Branching on symmetry in a 2-RDM bound: 8 electrons in 6 orbitals of triplet ketene

Triplet ketene (C₂H₂O, SMILES C=C=O, with its heavy atoms numbered from the left). It lies in the xy plane. Bond lengths in Å: C1–C2 1.40; C2–O 1.21. We keep 8 electrons in 6 atom-centred combinations of ROHF/def2-SVP orbitals of the triplet, and freeze the other 14. They are 1 = sp(O), 2 = sp(C2), 3 = p(O), 4 = pz(C2), 5 = pz(O), 6 = pz(C1).

H = Σ h_pq E_pq + ½ Σ (pq|rs)(E_pq E_rs − δ_qr E_ps), where E_pq = a_p†a_q + b_p†b_q, and a and b annihilate up and down electrons. Our bounds are for this finite model, defined by these rounded integrals, with h_pq = h_qp, (pq|rs) = (qp|rs) = (rs|pq) and all others zero. Repulsion integrals under 2 were replaced by their mean field. All energies are in millihartree.
h11 = −4616, h22 = −2866, h33 = −4294, h44 = −2995, h55 = −4354, h66 = −2018, h12 = 16, h13 = 9, h23 = −216, h45 = −117, h46 = −82, h56 = −11
(11|11) = 881, (11|22) = 292, (11|33) = 716, (11|44) = 325, (11|55) = 738, (11|66) = 191, (22|22) = 608, (22|33) = 340, (22|44) = 544, (22|55) = 332, (22|66) = 310, (33|33) = 764, (33|44) = 371, (33|55) = 708, (33|66) = 218, (44|44) = 651, (44|55) = 378, (44|66) = 322, (55|55) = 809, (55|66) = 211, (66|66) = 583
(12|12) = 2, (13|13) = 102, (14|14) = 4, (15|15) = 107, (23|23) = 7, (24|24) = 46, (25|25) = 2, (26|26) = 4, (34|34) = 2, (35|35) = 39, (45|45) = 6, (46|46) = 5
(11|12) = 5, (11|23) = 14, (11|45) = −19, (11|46) = −8, (11|56) = 8, (22|12) = −9, (22|13) = 9, (22|23) = −7, (22|45) = −9, (22|46) = −11, (33|13) = −5, (33|23) = 25, (33|45) = −8, (33|46) = −9, (33|56) = 7, (44|12) = −4, (44|13) = 4, (44|23) = 4, (44|45) = −6, (44|46) = −10, (55|23) = 22, (55|45) = −10, (55|46) = −10, (55|56) = 8, (66|13) = −4, (66|23) = −10, (66|45) = −6, (66|46) = −4, (66|56) = 7
(12|13) = −4, (13|23) = −5, (14|15) = −11, (14|24) = −5, (15|16) = 2, (15|24) = 5, (15|25) = −6, (15|35) = −2, (23|45) = 3, (24|25) = −3, (24|26) = −4, (24|35) = 3, (26|36) = −2

We want a narrow window on the energy E of the lowest triplet. Does symmetry help more than further positivity conditions? The variational 2-RDM (two-electron reduced density matrix) lower bound, or bootstrap, is a semidefinite program. Its unknowns are the one- and two-body moments (expectation values), and it minimizes ⟨H⟩ under conditions that the true state meets. The moments that it finds, the minimizer, need not be those of any state. They can be taken real, and averaged over spin rotations and the changes of orbitals' signs that leave H unchanged. For an open shell, averaging over rotations makes the program smaller but the bound weaker. We start with the sum rules ⟨N⟩ = 8, ⟨E_pq N⟩ = 8⟨E_pq⟩ and ⟨S²⟩ = 2, and with ⟨O†O⟩ ≥ 0 for every O that removes two electrons (the P condition), adds two (Q) or moves one (G). Our plan from the start is to branch on a symmetry. In the first step we compare that with some cheap conditions, and then we set a target for the gap. At each later step we try further conditions, going on to larger ones, up to a limit, if none gains much. We shortlist them by their results, and from that list keep the cheapest that meets the target, or else the cheapest that gains at least two thirds as much as the best.

For orbital 1, say, n1 = E11, m1 = 2 − n1, q1 = n1 − 1, S1 is its spin, and z1 and s1 project on zero and single occupation. A configuration lists the number of electrons in each orbital. The upper bound comes from a trial state, here the lowest triplet eigenvector, at −17856.385. Its main configurations, with their weights rounded down, are 212111 41.2%, 212021 20.5%, 221021 13.1%, 221111 7.5%, 212210 4.3%, 212120 4.1%. Numbers are computed in floating point unless they are called proved. Proved bounds are rounded outwards. Unproved energies and gains can be off by 1 in their last digit, as we round them so that they add up. Working uses the printed numbers, an expectation value given without working uses the unrounded moments, and a 0 may be a small number rounded.

Step 1. P, Q and G give −17866.168, which leaves a gap of 9.783. We show a few of the moments, rounded, in units of 10⁻⁴. We mostly pick ones that differ a lot from the trial state's, or that a test below depends on.
moment | meaning | trial state | minimizer
q2 | excess electrons in sp(C2) | 2425 | 2251
s2 | sp(C2) singly occupied | 7557 | 7644
S2·S4 | spin correlation of sp(C2) and pz(C2) | 196 | 545
S4·S6 | spin correlation of pz(C2) and pz(C1) | −1032 | −1629
S5·S6 | spin correlation of pz(O) and pz(C1) | 803 | 985
E23 | an electron from p(O) to sp(C2) | 4056 | 4111
E64 | an electron from pz(C2) to pz(C1) | 4007 | 4279
Against the trial state, the minimizer changes the terms of H that move no electrons by −9.01. Among the others, it saves most on moving an electron from pz(C2) to pz(C1) (−7.71).

To find the numbered tests, we scan thousands of simple inequalities at the minimizer, and pick a few that it breaks, favouring short ones with a large estimated gain.

(1) X = m3 − q2, or 3 less the electrons in sp(C2) and p(O), takes integer values, so X² ≥ X.
⟨X⟩ = ⟨m3 − q2⟩ = 2662 − 2251 = 411
⟨X²⟩ = ⟨1 + m3 − s2 + 2 z3 − 2 q2m3⟩ = 10000 + 2662 − 7644 + 2(8) − 2(2427) = 180
⟨½X(X − 1)⟩ = ½(180) − ½(411) = −115.5, which is impossible. The trial state gives 8.9.

Erdahl's T1 condition is ⟨O†O + OO†⟩ ≥ 0 for any sum O of products of three annihilators. The three-body terms cancel. T2 is like T1, but for products of a creator followed by two annihilators. T2′ extends T2 by letting each of its two squares add its own single annihilators, on any of the same orbitals, to O. Braces limit O to some orbitals. Three sets in braces give the orbitals for each of O's three factors. We can ask that a few orbitals have a positive reduced density matrix, with only the electron numbers and spins that the other orbitals can complete. Its higher moments are new unknowns, shared with any other condition on those orbitals.
A condition's cost is its number of Lagrange multipliers: one for an equation or inequality, and r(r + 1)/2 for each spin block with r rows, which makes 2034 for P, Q and G. Its least eigenvalue is that of its matrix at the current minimizer, in the moments' units, with a row for each distinct product of operators. Its gain is the rise in the bound when we add it and solve again. A density matrix has a row for each allowed state. Higher moments are chosen to make the least eigenvalue as large as possible, even where kept conditions share them.
To search for good orbitals for a type of condition, we estimate the gains of many choices, solve with up to three of the most promising, and list the best. Other candidates may just take the orbitals of a numbered test. In all we solve with 12 conditions, and list 6.
condition | cost | least eigenvalue | gain
(1) alone | 1 | – | 0.840
(1) for every choice of orbitals | 15 | – | 0.840
T2 on {2}†{4,5}{4,5,6} | 42 | −130 | 1.800
T2′ on {1,6} | 81 | −1.7 | 0.009
T1 on {2,4,5,6} | 220 | −215 | 4.135
density matrices of {2,3,5}, {2,4,5} and {4,5,6} | 231 | −21 | 6.906

Now consider symmetry. Every term of H changes the number of electrons in {1,2,3} by an even amount, so an eigenstate can be taken to have a definite parity there, which is that of the number of singly occupied orbitals.
{1,2,3} is odd in the trial state, which requires four inequalities. The minimizer does worst on 1 + s1 − s2 − s3 ≥ 0, with ⟨1 + s1 − s2 − s3⟩ = 10000 + 1 − 7644 − 2647 = −290, which shows that it mixes in the other parity.

We can add the density matrix of such a set with both parities, or branch: solve once with only its even states and once with only its odd ones, and take the lower of the two bounds.
orbitals | both parities | even | odd | gain
{1,2,3} | −17865.234 | −17777.865 | −17863.235 | 2.933
As planned, we branch on {1,2,3}, which gains less than the best of the conditions above, even though we put a low cap on their cost. The density matrix with both parities already gives 0.934 of that gain. Adding all of T1 instead would gain 6.662 at a cost of 2695. The even branch is already above the trial state, so only the odd one needs more work, and its gap is 6.850. We set a target of 1. From now on, a density matrix keeps only the states that can occur in that branch.

Step 2.
moment | meaning | trial state | minimizer
S2·S4 | spin correlation of sp(C2) and pz(C2) | 196 | 469
S4·S5 | spin correlation of pz(C2) and pz(O) | −3382 | −3461
S4·S6 | spin correlation of pz(C2) and pz(C1) | −1032 | −1548
E64 | an electron from pz(C2) to pz(C1) | 4007 | 4258
E42² | a pair from sp(C2) to pz(C2) | −211 | −509

The negative eigenvalues of the whole T1 matrix, over spin orbitals, add up to −1663 in those units, with most weight on products of the orbitals 246 (18%), 245 (12%), 256 (11%) and 456 (10%). Those of T2 add up to −7440, led by 4†45 (7%), 5†45 (5%), 4†46 (4%) and 6†24 (4%).

(2) An odd number of electrons in pz(C2), pz(O) and pz(C1) leaves a net spin. With Y = q4 + q5 + q6 and T = S4 + S5 + S6, Y + 2Tz is odd, so its square is at least 1, and averaging over rotations gives 3Y² + 4T² ≥ 3.
⟨Y²⟩ = ⟨3 − s4 − s5 − s6 + 2 q4q5 + 2 q4q6 + 2 q5q6⟩ = 30000 − 5800 − 5797 − 8623 + 2(−3480) + 2(−624) + 2(−696) = 180
⟨T²⟩ = ⟨¾ s4 + ¾ s5 + ¾ s6 + 2 S4·S5 + 2 S4·S6 + 2 S5·S6⟩ = ¾(5800) + ¾(5797) + ¾(8623) + 2(−3461) + 2(−1548) + 2(1068) = 7283
⟨3Y² + 4T² − 3⟩ = 3(180) + 4(7283) − 30000 = −328, which is impossible. The trial state gives 537.

(3) While sp(C2) holds one electron, the other orbitals have spin ½ or 3/2, to make 1 in all. Then S2·S = ½(S² + S2² − (S − S2)²) is 1 or −½. So S2·S ≤ s2.
⟨S2·S⟩ = ⟨¾ s2 + S1·S2 + S2·S3 + S2·S4 + S2·S5 + S2·S6⟩ = ¾(7560) + 0 + 0 + 469 + 104 + 1428 = 7671
⟨s2 − S2·S⟩ = 7560 − 7671 = −111, which is impossible. The trial state gives 48. Mixing in 111/159 ≈ 70% of the trial state would repair it, so alone it can close at most that much of the gap.

Doublet or quartet limits O to that spin. A triangle inequality says that the probabilities of an occupation pattern on three spin orbitals and of its opposite have a nonnegative sum.
We solve with 12 conditions, and list 8.
condition | cost | least eigenvalue | gain
(3) alone | 1 | – | 0.421
(3) for every choice of orbitals | 6 | – | 0.465
(2) for every choice of orbitals | 20 | – | 0.070
T1 on {4,5,6} | 37 | −71 | 1.320
density matrix of {4,5,6} | 43 | −45 | 4.180
quartet T2 on {4,5,6} | 45 | −133 | 2.203
density matrices of {2,3,5}, {2,4,5} and {4,5,6} | 191 | −45 | 4.937
all triangle inequalities | 440 | −14 | 0.072
We keep the density matrix of {4,5,6}, and the gap falls to 2.670.

Step 3.
moment | meaning | trial state | minimizer
S2·S4 | spin correlation of sp(C2) and pz(C2) | 196 | 367
S2·S5 | spin correlation of sp(C2) and pz(O) | 186 | 66
S4·S6 | spin correlation of pz(C2) and pz(C1) | −1032 | −1205
E64 | an electron from pz(C2) to pz(C1) | 4007 | 4095
E42² | a pair from sp(C2) to pz(C2) | −211 | −337

The negative eigenvalues of T1 add up to −457, led by 246 (28%), 256 (19%), 346 (7%) and 245 (7%). Those of T2 add up to −2205, led by 2†56 (6%), 6†24 (5%), 2†46 (5%) and 4†26 (5%).

We solve with 10 conditions, and list 5.
condition | cost | least eigenvalue | gain
T1 on {1,2,3} | 37 | 111 | 0.000
density matrices of {2,3,5}, {2,4,5} and {4,5,6} | 191 | −7.8 | 0.757
T2 on {2,3}†{4,5,6}{4,5,6} | 192 | −87 | 0.679
density matrices of {1,2,4}, {1,2,6} and {2,3,4} | 222 | −2.3 | 0.150
quartet T2 on {2,4,5,6} | 300 | −14 | 0.128
We keep the density matrices of {2,3,5}, {2,4,5} and {4,5,6}, and the gap falls to 1.913.

Step 4.
moment | meaning | trial state | minimizer
S2·S4 | spin correlation of sp(C2) and pz(C2) | 196 | 272
S4·S6 | spin correlation of pz(C2) and pz(C1) | −1032 | −1236
S5·S6 | spin correlation of pz(O) and pz(C1) | 803 | 898
E64 | an electron from pz(C2) to pz(C1) | 4007 | 4117
E42² | a pair from sp(C2) to pz(C2) | −211 | −264
Against the trial state, the minimizer changes the terms of H that move no electrons by −1.13. Among the others, it saves most on moving an electron from pz(C2) to pz(C1) (−3.13).

The negative eigenvalues of T2 add up to −1294, led by 2†56 (7%), 6†24 (6%), 5†26 (6%) and 4†26 (6%).

We solve with 7 conditions, and list 3.
condition | cost | least eigenvalue | gain
quartet T2 on {1,2,3} | 45 | 0.30 | 0.000
T2 on {2,3}†{5,6}{4,5,6} | 157 | −61 | 0.678
all triangle inequalities | 440 | −0.21 | 0.000
We keep T2 on {2,3}†{5,6}{4,5,6}, and the gap falls to 1.235.

Step 5. The unit is now 10⁻⁵.
moment | meaning | trial state | minimizer
z1 | sp(O) empty | 37 | 54
S1·S6 | spin correlation of sp(O) and pz(C1) | 2 | 26
S2·S4 | spin correlation of sp(C2) and pz(C2) | 1957 | 2308
S4·S6 | spin correlation of pz(C2) and pz(C1) | −10319 | −11223
E64 | an electron from pz(C2) to pz(C1) | 40072 | 40669

The negative eigenvalues of T1 add up to −1566, led by 246 (11%), 566 (10%), 366 (10%) and 225 (9%). Those of T2 add up to −7977, led by 2†46 (4%), 2†56 (4%), 6†24 (4%) and 5†26 (3%).

(4) The spin of pz(C1) can couple to sp(O) only while that holds one electron, and S1·S6 is −¾ in a singlet and ¼ in a triplet. So S1·S6 ≤ ¼ s1.
⟨¼ s1 − S1·S6⟩ = ¼(22) − 26 = −20.5, which is impossible. The trial state gives 0.3.

(5) While sp(O) holds one electron, the other orbitals have spin ½ or 3/2, to make 1 in all. Then S1·S = ½(S² + S1² − (S − S1)²) is 1 or −½. So S1·S ≤ s1.
⟨S1·S⟩ = ⟨¾ s1 + S1·S2 + S1·S3 + S1·S4 + S1·S5 + S1·S6⟩ = ¾(22) + 0 + 0 + (−2) + 1 + 26 = 41.5
⟨s1 − S1·S⟩ = 22 − 41.5 = −19.5, which is impossible. The trial state gives 0.6.

We solve with 22 conditions, and list 12. From a long list like this one we also drop some at random, but never the best of all.
condition | cost | least eigenvalue | gain
(4) alone | 1 | – | 0.023
(5) alone | 1 | – | 0.018
(5) for every choice of orbitals | 6 | – | 0.031
(4) for every choice of orbitals | 30 | – | 0.023
density matrix of {2,4,5,6} | 130 | −40 | 0.794
T1 on {2,4,5,6} | 220 | −1.1 | 0.000
quartet T2 on {1,2,4,5} | 300 | −2.1 | 0.001
T1 on {4,5,6}{4,5,6}{2,3,5,6} | 379 | −155 | 0.191
all triangle inequalities | 440 | −6.0 | 0.005
T2 on {4,5,6}†{2,3}{4,5,6} | 837 | −100 | 0.051
T1 on {2,3,4,5,6} | 875 | −264 | 0.199
quartet T2 on {1,2,3,5}†{1,3,4,5,6}{2,3,4,5,6} | 1830 | −7.9 | 0.016
We keep the density matrix of {2,4,5,6}, and the gap falls to 0.441.

That meets the target. Without branching, the same additions and the density matrix of {1,2,3} with both parities would leave 0.500. For comparison, the odd branch would leave 1.902 with all of T1 at a cost of 2695, or 0.230 with all of T2′ at a cost of 30201.

For the member of the multiplet with Sz = S, which S₊ annihilates, instead of the average over rotations, P, Q and G alone would cost 5772 and leave an energy gap of 0.284.

For the conditions that we kept, the Lagrange multipliers write H as a constant plus terms with nonnegative expectation values (a sum-of-squares certificate, too long to print). Rounding them and the trial state, checking in exact arithmetic and rounding the result outwards proves that the even branch is at least −17777.865, and that −17856.826 ≤ E ≤ −17856.385.
Evaluating the certificate in the trial state shows where the remaining gap is, rounded so as to add up: 0.016 in P, 0.103 in Q, 0.201 in G, 0.004 in the density matrix of {1,2,3}, 0.006 in the density matrix of {4,5,6}, 0.087 in the density matrices of {2,3,5}, {2,4,5} and {4,5,6}, 0.001 in T2 on {2,3}†{5,6}{4,5,6} and 0.023 in the density matrix of {2,4,5,6}.